Sum-rule bounds on the Van Vleck susceptibility of cis-diazene

cis-Diazene, HNNH, is a chain H–N–N–H with dihedral angle τ (0° is cis), with its middle bond along z, lying in the yz plane when planar. It has N–H = 1.05 Å, N–N = 1.23 Å, ∠HNN = 113° and τ = 0°. Ĥ is the Coulomb Hamiltonian of 10 electrons (6 more are frozen) in 10 orbitals: 2b₂² 3a₁² 4a₁² 1b₁² 3b₂² of Hartree–Fock (RHF) in aug-cc-pVDZ, and the 5 virtual combinations spanning their coupled response to a magnetic field along x. Its rounded integrals define a finite-basis problem, not the continuum one. Energies are in Eh, with totals counted from E(RHF) = −110.008 Eh. The Fock levels are 2b₂ −0.925 (73% on N), 3a₁ −0.758 (70% on N), 4a₁ −0.580 (100% on N), 1b₁ −0.526 (100% on N), 3b₂ −0.408 (80% on N), v₁ 0.279, v₂ 0.694, v₃ 0.999, v₄ 1.077 and v₅ 1.659. Percentages are uncertified weights of orbitals on sets of like atoms and, below, of vectors in excitations i → a of the RHF determinant (only the largest are listed).

ψ is the lowest of 5048 ¹A₁ states (in C₂v). An excited state n, at ω above it, has strength s = |⟨n|L_x|ψ⟩|², with the electrons' angular momentum taken about the centre of nuclear charge. Bound ξ_xx = ½Σs/ω in atomic units, from the sums m_k = Σsωᵏ, which are expectation values in ψ, and a sharp floor under ω. Bounds are rounded outwards. Widths are taken from the printed bounds; other table entries, intermediate steps and diagnostics use unrounded values.

L_x takes ψ into 4948 excited ¹B₂ states, as 52% 3b₂ → v₁, 12% 3a₁ → v₂ and 12% 4a₁ → v₂. The lowest (97% 3b₂ → v₁) has ω ≥ Δ = 0.373. Both ψ and Δ come from an untimed diagonalization, and are then verified. The sums are m₀ = 8.16888, m₁ = 6.20891, m₂ = 6.64103 and m₃ = 8.97784. Putting every ω at Δ gives Unsöld's ξ_xx ≤ ½m₀/Δ = 4.0844/0.373 ≈ 11.0. The mean is a₁ = m₁/m₀ = 0.76007, so by convexity ξ_xx ≥ 4.0844/0.76007 ≈ 5.37. With the variance b₁² = m₂/m₀ − a₁² ≈ 0.23526, the worst case is a 2×2 matrix with elements a₁, b₁ and a* that has one level at Δ. That needs a* = 0.373 + 0.23526/(0.76007 − 0.373) ≈ 0.9808, so ξ_xx ≤ 4.0844/(0.76007 − 0.23526/0.9808) ≈ 7.86. From m₃ the true element is a₂ ≈ 1.285, and 4.0844/(0.76007 − 0.23526/1.285) ≈ 7.07 is a lower bound again. In general the sums through m_2k fix k Lanczos steps, and ξ_xx = ½m₀/(a₁ − b₁²/(a₂ − b₂²/…)). As the derivatives of 1/ω alternate in sign, this is too low when cut off after a_k (Gauss), and too high when closed by the a* that puts a pole at Δ (Radau):
k | a_k | b_k | a* | ξ_xx ≥ | ≤ | width/middle
1 | 0.7601 | 0.4850 | 0.9808 | 5.37 | 7.86 | 38%
2 | 1.285 | 0.5928 | 1.528 | 7.07 | 7.61 | 7.4%
3 | 1.862 | 0.8063 | 2.322 | 7.488 | 7.582 | 1.2%
4 | 2.897 | 1.028 | 2.211 | 7.559 | 7.578 | 0.25%
5 | 3.050 | 1.509 | 3.088 | 7.5717 | 7.5764 | 0.062%
6 | 3.810 | 1.526 | 3.602 | 7.57523 | 7.57622 | 0.013%

The 6 steps take 190 ms. At k = 2, Gauss puts the rounded strengths 6.028 at 0.471 and 2.141 at 1.574, and Radau 4.527 at 0.373, 3.159 at 1.112 and 0.483 at 2.089. The uncertified spectrum's main lines are 4.43 at 0.373 (97% 3b₂ → v₁), 0.869 at 0.920 (86% 4a₁ → v₂) and 0.772 at 1.133 (84% 3a₁ → v₂). Radau's pole at Δ gives 80% of its bound, and the real level 78% of ξ_xx. The upper side has 5.5% of the unrounded slack.

For comparison, coupled Hartree–Fock with all electrons and all of aug-cc-pVDZ gives ξ_xx = 8.14 (uncertified).